One- and two-photon Jaynes–Cummings model: fifth level of a sector

A doublet (σz = ±1, σ₊ = σ₋† = |↑⟩⟨↓|) couples to an untruncated oscillator a. In units of a's quantum,
H = a†a + 0.1σz + 0.2(a²σ₊ + a†²σ₋) + (aσ₊ + a†σ₋).
Enclose the fifth-lowest eigenvalue E among the states that H connects to |1,↓⟩ (one quantum).

Bounds are rounded outwards (lower ones down, upper ones up). Gaps come from the printed numbers.

a²σ₊ annihilates |1,↓⟩, and aσ₊ and a†²σ₋ alternately generate |1,↓⟩, |0,↑⟩, |2,↓⟩, |1,↑⟩, |3,↓⟩, …. In this chain d(n) = ⟨n|H|n⟩ and β(n) = ⟨n−1|H|n⟩², counting sites from 0.
|j+1,↓⟩: d(2j) = (j+1) − 0.1 = j + 0.9, β(2j) = 0.04j(j+1).
|j,↑⟩: d(2j+1) = j + 0.1, β(2j+1) = j+1.
Thus d = 0.9, 0.1, 1.9, 1.1, 2.9, 2.1, 3.9, 3.1, … and β = 0, 1, 0.08, 2, 0.24, 3, 0.48, 4, ….

For any weight q > 0, a link can lower the energy by at most qψ(n)² + (β/q)ψ(n−1)², by a completed square. So H ≥ diag R, with R(n) = d(n) − q(n) − β(n+1)/q(n+1) and q(0) = 0. For the tail, q(2j) = 0.25(j+1) and q(2j+1) = 0.4(j+1) give, for n ≥ 1,
R(2j) = j + 0.9 − 0.25(j+1) − 2.5 = 0.75j − 1.85,
R(2j+1) = j + 0.1 − 0.4(j+1) − 0.16(j+1) = 0.44j − 0.46.
Beyond site 10, R(n) ≥ R(11) = 1.74 ≥ x = 1.571, so there the pivots of H − x, eliminated inwards by p(n) = d(n) − x − β(n+1)/p(n+1), are at least q(n). From q(11) = 2.4, rounding down:
p(10): 4.329 − 6/2.4 → 1.829
p(9): 2.529 − 1.2/1.829 → 1.872
p(8): 3.329 − 5/1.872 → 0.658
p(7): 1.529 − 0.8/0.658 → 0.313
p(6): 2.329 − 4/0.313 → −10.451
p(5): 0.529 + 0.48/10.451 → 0.574
p(4): 1.329 − 3/0.574 → −3.898
p(3): −0.471 + 0.24/3.898 → −0.41
p(2): 0.329 + 2/0.41 → 5.207
p(1): −1.471 − 0.08/5.207 → −1.487
p(0): −0.671 + 1/1.487 → 0.001
With four negative pivots, Sylvester's law of inertia allows at most four levels below x, so E ≥ 1.571.

Cutting the chain after site 10 can only raise each level (Ritz). At x = 1.574, rounding up:
p(10): 4.326 → 4.326
p(9): 2.526 − 1.2/4.326 → 2.249
p(8): 3.326 − 5/2.249 → 1.103
p(7): 1.526 − 0.8/1.103 → 0.801
p(6): 2.326 − 4/0.801 → −2.667
p(5): 0.526 + 0.48/2.667 → 0.706
p(4): 1.326 − 3/0.706 → −2.923
p(3): −0.474 + 0.24/2.923 → −0.391
p(2): 0.326 + 2/0.391 → 5.442
p(1): −1.474 − 0.08/5.442 → −1.488
p(0): −0.674 + 1/1.488 → −0.001
Five are negative, so E < 1.574.

Likewise, with more digits and enough sites to converge, for levels 1 to 6:
level | uncoupled | lower | upper
1 | 0.1 | −0.6202 | −0.6201
2 | 0.9 | −0.0499 | −0.0498
3 | 1.1 | 0.5975 | 0.5976
4 | 1.9 | 1.2865 | 1.2866
5 | 2.1 | 1.5723 | 1.5724
6 | 2.9 | 2.0032 | 2.0033
Levels 4 and 5 stay at least 0.285 apart.

Levels 4 to 6 have the mean spacing D ≈ 0.358. Each row is a separate certificate, whose pivots keep more digits than the worked ones.
last site kept | lower (pivots) | upper (chain cut there) | gap/D | time
4 | 0.40 (tail) | 3.27 | 8.0 | 3 ms
6 | 0.86 (tail) | 2.96 | 5.9 | 4 ms
8 | 1.30 (tail) | 1.58 | 0.78 | 4 ms
10 | 1.57221 | 1.57245 | 6.7e-4 | 3 ms
13 | 1.5723145 | 1.5723206 | 1.7e-5 | 3 ms
16 | 1.572318653 | 1.572318684 | 8.7e-8 | 4 ms
(tail): set by the least R further out.

The uncertified eigenvector's largest weights are 68% on |1,↓⟩ and 31% on |0,↑⟩, with ⟨a†a⟩ ≈ 0.703 and ⟨σz⟩ ≈ −0.360.